The best order of 9 unequal ions on a ring

9 classical particles move on a circle of radius 1: 5 of kind A (charge q = 1), 3 of kind B (charge q = 2) and 1 of kind C (charge q = 6). A pair at chord distance r adds qq′/r. Find the order in the ground state, and enclose its energy E₀.

Bounds, including the cost of other orders, are rounded outwards (lower ones down, upper ones up), and the closest rival's energy down and its slack up. Percentages come from the printed bounds.

Clusters first. Each pair is best off diametrically opposite, which gives AA 10 × 0.5, AB 15 × 1, AC 5 × 3, BB 3 × 2, BC 3 × 6. So E₀ ≥ 59. The sum of a triple's three such pair energies has the minimum (certified as below) AAA 1.7321 (×10), AAB 2.8592 (×30), AAC 7.1576 (×10), ABB 4.5691 (×15), ABC 11.0729 (×15), BBB 6.9282 (×1), BBC 15.8164 (×3). Each pair lies in 7 triples, and dividing the total by 7 gives E₀ ≥ 66.24. The 126 clusters of 4, divided by 21, give 72.01. The 126 clusters of 5, divided by 35, give 76.92.

In a fixed cyclic order a pair's angle θ stays between 0 and 2π, and with r = 2 sin(θ/2) its energy has a second derivative of at least (1/8)qq′. Under shifts δ with Σqδ = 0, the pairs' Taylor terms ½ × (1/8)qq′(δ − δ′)² add up to (17/16)Σqδ², as Σq = 17. So trial angles with net torques G (per radian) bound their whole order by E ≥ E_trial − Σ (4/17)G²/q. Take AABABBAAC at 0, 28.9, 64.4, 99.8, 135.3, 179.5, 215.3, 244.3, 302.2 degrees. For each later particle, a row gives the distance, the pair energy and the torque on that particle, each calculated from the angles.
A₁ | 0.499, 2.003727, 3.8879 | 1.066, 1.876608, 1.49 | 1.53, 0.653662, 0.2752 | 1.85, 1.081223, 0.2223 | 2, 1.00001, 0.0022 | 1.906, 0.524699, −0.0835 | 1.693, 0.590557, −0.1856 | 0.967, 6.207551, −5.6225
A₂ | 0.61, 3.280148, 5.1236 | 1.16, 0.86208, 0.6054 | 1.601, 1.248858, 0.4671 | 1.935, 1.03384, 0.1356 | 1.997, 0.500781, −0.014 | 1.905, 0.524845, −0.0837 | 1.373, 4.370291, −2.3148
B₃ | 0.608, 3.289116, 5.1531 | 1.16, 3.448322, 2.4217 | 1.688, 2.370061, 0.7535 | 1.936, 1.033134, 0.1341 | 2, 1, 0.0004 | 1.751, 6.853504, −1.8917
A₄ | 0.61, 3.280148, 5.1236 | 1.282, 1.560598, 0.9349 | 1.691, 0.591207, 0.1865 | 1.905, 0.524992, 0.084 | 1.962, 3.058244, −0.3028
B₅ | 0.752, 5.315978, 6.5458 | 1.286, 1.555724, 0.927 | 1.628, 1.228327, 0.4381 | 1.987, 6.039421, 0.3467
B₆ | 0.615, 3.25355, 5.0366 | 1.072, 1.866275, 1.4704 | 1.755, 6.837101, 1.8677
A₇ | 0.501, 1.996965, 3.8608 | 1.375, 4.362232, 2.3024
A₈ | 0.968, 6.197756, 5.602
particle | G | slack
A₁ | 0.014 | 4.6×10⁻⁵
A₂ | −0.0313 | 0.00023
B₃ | 0.0425 | 0.00021
A₄ | 0.0075 | 1.3×10⁻⁵
B₅ | −0.0229 | 6.2×10⁻⁵
B₆ | −0.0027 | 8.6×10⁻⁷
A₇ | 0.0235 | 0.00013
A₈ | −0.0176 | 7.3×10⁻⁵
C₉ | −0.013 | 6.6×10⁻⁶
The rows' pair energies sum to 13.938037 + 11.820843 + 17.994137 + 9.015189 + 14.13945 + 11.956926 + 6.359197 + 6.197756. The minimum for AABABBAAC is therefore in [91.42076, 91.42154].

trial for AABABBAAC | lower | upper | gap/E₀
equal spacing | 49 | 95 | 50%
equilibrium rounded to 5° | 90.92 | 91.48 | 0.61%
equilibrium rounded to 1° | 91.360 | 91.425 | 0.071%
equilibrium rounded to 0.1° | 91.42076 | 91.42154 | 0.00085%
Measured from the final upper bound, the cluster bounds leave 35%, 28%, 21% and 16%.

The closest rival, AABABABAC, taken at 0, 28.9, 64.4, 99.7, 134.9, 170.2, 205.9, 243.4, 302.1, has the torques 0.001, −0.031, 0.018, −0.013, −0.018, 0.021, 0.015, −0.024, 0.03, so it can't go below its energy less its slack, 91.4315 − 0.0007 = 91.4308. Certifying all 28 orders (up to rotation and reflection) at their equilibria, in interval arithmetic, took 0.07 s. The table has the lowest 14 and the highest two.
rank | order | spacings, each to the nearest degree | E, at least
1 | AABABBAAC | 29, 36, 35, 35, 44, 36, 29, 58, 58 | 91.42149
2 | AABABABAC | 29, 36, 35, 35, 35, 36, 37, 59, 58 | 91.4314
3 | AAABBBAAC | 28, 27, 35, 44, 45, 36, 29, 58, 58 | 91.4551
4 | AAABBABAC | 28, 27, 35, 44, 36, 36, 37, 59, 58 | 91.4607
5 | AABACAABB | 27, 35, 37, 59, 58, 29, 36, 44, 35 | 91.4709
6 | AAABABBAC | 28, 27, 35, 35, 35, 45, 38, 59, 57 | 91.4750
7 | AABABACAB | 27, 35, 35, 36, 37, 59, 59, 37, 35 | 91.4832
8 | AABAABBAC | 29, 35, 35, 27, 35, 45, 38, 59, 58 | 91.4853
9 | AAAABBBAC | 28, 27, 27, 35, 44, 45, 38, 59, 57 | 91.529
10 | AAABACABB | 27, 27, 35, 37, 59, 59, 38, 44, 35 | 91.547
11 | AABABAABC | 29, 36, 35, 35, 35, 27, 36, 69, 58 | 91.589
12 | AAABABABC | 28, 27, 35, 35, 35, 36, 37, 70, 58 | 91.591
13 | AABAABABC | 29, 35, 35, 27, 35, 36, 37, 70, 58 | 91.604
14 | AAABBAABC | 28, 27, 35, 44, 35, 28, 36, 69, 58 | 91.616
27 | AAAABABCB | 27, 26, 26, 34, 35, 36, 70, 69, 36 | 91.844
28 | AAAAABBCB | 27, 26, 26, 26, 35, 45, 70, 69, 36 | 91.936
The first equilibrium's energy is at most 91.42150. So 91.42149 ≤ E₀ ≤ 91.42150, and the ground state is AABABBAAC. Any inequivalent order costs at least 0.0099 more, about 0.011% of E₀.